Quantum Max Cut on a graph with 8 vertices and 12 edges

On 8 qubits, hᵢⱼ = (1 − SWAPᵢⱼ)/2 projects on a singlet. Bound the top eigenvalue λ of Σ hᵢⱼ over the 12 edges 1–2, 1–8, 2–3, 2–8, 3–4, 3–5, 4–5, 5–6, 5–7, 6–7, 6–8, 7–8.

Bounds are rounded outwards (lower ones down, upper ones up). Percentages come from the printed bounds, and the share of λ that the matching achieves is rounded down.

Any state's score bounds λ from below. A maximum cut, {1,3,5,8} | {2,4,6,7}, misses 1–8, 3–5, 6–7, and scores 9/2 as a product state. Singlets on the matching 1–2, 3–4, 5–7, 6–8 leave 1/4 on the other edges, and score 4 + 8/4 = 6.

From above, a star of d edges has Σh ≤ (d+1)/2, so the positive parts of 2⟨h⟩ − 1 form a fractional matching. Its dual, yᵢ + yⱼ ≥ 1 with y = 1/2 on every vertex, gives λ ≤ (12 + 4)/2 = 8.

Squares of Hermitian operators are nonnegative, and expand by h² = h and {hᵢⱼ, hᵢₖ} = (hᵢⱼ + hᵢₖ − hⱼₖ)/2. Images are under the 4 symmetries generated by (6 7) and (1 4)(2 3)(5 8).
  (7 − 4h₁₂ − 5h₂₃ − 2h₂₈)² = 49 − 26h₁₂ − 30h₂₃ − 15h₂₈ − 10h₁₃ − 4h₁₈ − 5h₃₈, weight 5, 2 images
  (7 − 2h₁₈ − h₂₈ − 4(h₆₈ + h₇₈))² = 49 − 15h₁₈ − 8(h₂₈ + h₆₇) − 26(h₆₈ + h₇₈) − h₁₂ − 4(h₁₆ + h₁₇) − 2(h₂₆ + h₂₇), weight 8, 2 images
  (3 − 2(h₁₂ + h₁₈ + h₂₈))² = 9 − 6(h₁₂ + h₁₈ + h₂₈), weight 27, 2 images
  (3 − 2(h₅₆ + h₅₇ + h₆₇))² = 9 − 6(h₅₆ + h₅₇ + h₆₇), weight 15, 2 images
The weighted sum is ≥ 0, with constant 2×5×49 + 2×8×49 + 2×27×9 + 2×15×9 = 2030. Dropping non-edges, each coefficient of −h should reach 300:
  1–2, 3–4: 5×26 + 8×1 + 27×6 = 300
  1–8, 4–5: 5×4 + 8×15 + 27×6 = 302
  2–3: 2×5×30 = 300
  2–8, 3–5: 5×15 + 8×8 + 27×6 = 301
  5–6, 5–7, 6–8, 7–8: 8×26 + 15×6 = 298, short by 2 each
  6–7: 2×8×8 + 2×15×6 = 308
Since h ≤ 1, λ ≤ (2030 + 8)/300 < 6.7934.

Diagonalization certifies 6.37992 ≤ λ ≤ 6.37993. Measured from the lower end, the stars are 25% off and these squares 6.5%. At level k of a hierarchy, a semidefinite program finds the best sum of squares of degree-k polynomials in Paulis or swaps:
  Pauli level 1 (13 moments): λ ≤ 8.1671, 28% off
  swap level 1 (88 moments): λ ≤ 6.4415, 0.97% off
  Pauli level 2 (88 moments): λ ≤ 6.3898, 0.15% off
  swap level 1 plus products of two edges (189 moments, 0.1 s): λ ≤ 6.37993, <0.001% off

Uncertified ⟨h⟩ at swap level 1 (in brackets, the top eigenstate), for one edge of each symmetry class: 0.75 (0.91) on 1–2, 0.41 (0.26) on 1–8, 0.67 (0.53) on 2–3, 0.30 (0.25) on 2–8, 0.69 (0.75) on 5–6, 0.11 (0.00) on 6–7.

Total spin 4 scores 0. For each lower total spin S, the top eigenvalue, and its bound from swap level 1 with ⟨hS²⟩ = S(S+1)⟨h⟩ imposed:
  S = 3, irrep [7,1], dimension 8 − 1 = 7: x/2 ≈ 2.781, where x² − 7x + 8 = 0; bound 2.789
  S = 2, irrep [6,2], dimension 28 − 8 = 20: 5.028; bound 5.069
  S = 1, irrep [5,3], dimension 56 − 28 = 28: 6.143; bound 6.285
  S = 0, irrep [4,4], dimension 70 − 56 = 14: 6.380; bound 6.407
Only S = 0 has a bound reaching λ.

By the printed squares alone, the matching achieves 6/6.7934 ≥ 88.3% of λ.